The order of 2 forms of HOSi⁺, by two-sided energy bounds

A. HOSi⁺ is linear, in the order H–O–Si along z. It has O–H = 0.97 Å and O–Si = 1.56 Å. Its state is the lowest ¹A₁ in C₂v, from 5σ² 6σ² 2π⁴ 7σ².
B. HSiO⁺ is linear, in the order H–Si–O along z. It has Si–H = 1.49 Å and Si–O = 1.50 Å. Its state is the lowest ¹A₁ in C₂v, from 5σ² 6σ² 7σ² 2π⁴.

At each geometry Ĥ is the Coulomb Hamiltonian of 10 electrons (12 more are frozen) in 9 orbitals: the highest occupied orbitals of restricted Hartree–Fock in cc-pVTZ, and the virtual combinations that complete the STO-3G space by largest overlap. Its rounded integrals define a finite-basis problem, not the continuum one. Bound the energy differences, in mEh, from k Lanczos steps on each Hartree–Fock (HF) determinant. Bounds are rounded outwards. Widths are taken from the printed bounds; other table entries, intermediate steps and diagnostics use unrounded values.

As exceptions, Ritz differences, bounds on differences and percentages based on them come from bounds that are already rounded. The percentage after “at least” is rounded down.

Count each spectrum from its own HF energy (−364.172 Eh for A), so that the first Lanczos element is a₁ = 0. Later diagonal elements are a_k, and off-diagonal ones b_k. β is the second level rounded down, proved by an untimed Cholesky factorization of the whole matrix with its lowest state lifted. Percentages are the largest uncertified weights of excitations.
form | HF energy | states | second level | β | largest part of b₁² | b₁ | a₂ | b₂
A | 0 | 1436 | 89% 2π → 3π | 267 | 14% 5σ 6σ → 8σ 9σ | 344.75 | 2066.23 | 1051.33
B | 126.70397 | 1436 | 89% 2π → 3π | 166 | 25% 2π² → 3π² | 391.13 | 1780.90 | 1045.49

The lowest Ritz value U is an upper bound, and Temple's U − σ²/(β − U) a lower one. Lehmann's, the best from the same moments, is the lowest level after adding the diagonal element that makes β an eigenvalue. Take k = 2. For A, U = 2066.23/2 − √(2066.23²/4 + 344.75²) ≈ −56.00, with the residual σ = 1051.33×56.00/√(344.75² + 56.00²) = 168.57, so Temple gives −56.00 − 168.57²/323.00 ≈ −144.0. Lehmann's extra element is 267 + 1051.33²/(2066.23 − 267 + 344.75²/267) = 759.5, which gives −126.0. For B, U = 1780.90/2 − √(1780.90²/4 + 391.13²) ≈ −82.12, with the residual σ = 1045.49×82.12/√(391.13² + 82.12²) = 214.82, so Temple gives −82.12 − 214.82²/248.12 ≈ −269. Lehmann's extra element is 166 + 1045.49²/(1780.90 − 166 + 391.13²/166) = 596.9, which gives −225.7.

To enclose the difference between B and A (uncertified, 91.92), start from that of the HF energies, add a bound on the first one's correlation energy, and subtract the opposite bound on the second's. The correlation energies shown use Lehmann's bound:
k | ms | correlation, A | correlation, B | Ritz difference (no bound) | Temple | Lehmann | width/difference
1 | 3 | [−445.2, 0] | [−921.6, 0] | 126.7 | [−794.9, 572.0] | [−794.9, 572.0] | 15
2 | 6 | [−126.0, −56.0] | [−225.7, −82.1] | 100.6 | [−85.4, 188.7] | [−43.0, 170.7] | 2.3
3 | 8 | [−91.2, −65.6] | [−143.2, −98.3] | 94.00 | [23.0, 139.0] | [49.1, 119.7] | 0.77
4 | 11 | [−81.6, −69.9] | [−122.0, −103.7] | 92.90 | [58.7, 119.0] | [74.6, 104.7] | 0.33
6 | 16 | [−75.4, −72.6] | [−111.7, −107.0] | 92.30 | [80.3, 98.8] | [87.6, 95.2] | 0.083
8 | 20 | [−74.03, −73.39] | [−109.4, −108.0] | 92.09 | [88.79, 93.66] | [90.69, 92.74] | 0.022
10 | 25 | [−73.75, −73.61] | [−108.70, −108.35] | 91.96 | [91.09, 92.34] | [91.61, 92.11] | 0.0054
12 | 29 | [−73.693, −73.661] | [−108.501, −108.434] | 91.93 | [91.782, 92.019] | [91.863, 91.963] | 0.0011

Against the uncertified −73.68 and −108.46, the printed upper bounds at k = 4 are off by 3.78 and 4.76, which cancel to 0.98 in their difference. In the enclosure they add, along with Lehmann's 7.92 and 13.54, to 30 before its own rounding. The first row to prove that B lies above A is k = 3. Correlation within this space lowers the difference by at least 27%.

form | largest weights (uncertified) | correlation, k = 12 | above A | kJ/mol | CCSD(T), kJ/mol
A | 94% RHF and 2.1% 7σ² → 3π² | [−73.693, −73.661] | 0 | 0 | 0
B | 91% RHF and 3.0% 2π² → 3π² | [−108.501, −108.434] | [91.863, 91.963] | [241.18, 241.45] | 269.3

No other symmetry of the same spin in this space falls below these bounds. The last column, uncertified, correlates the valence electrons in all of cc-pVTZ. It puts B 12% above the middle of its interval, an effect of the small space that the bounds do not cover.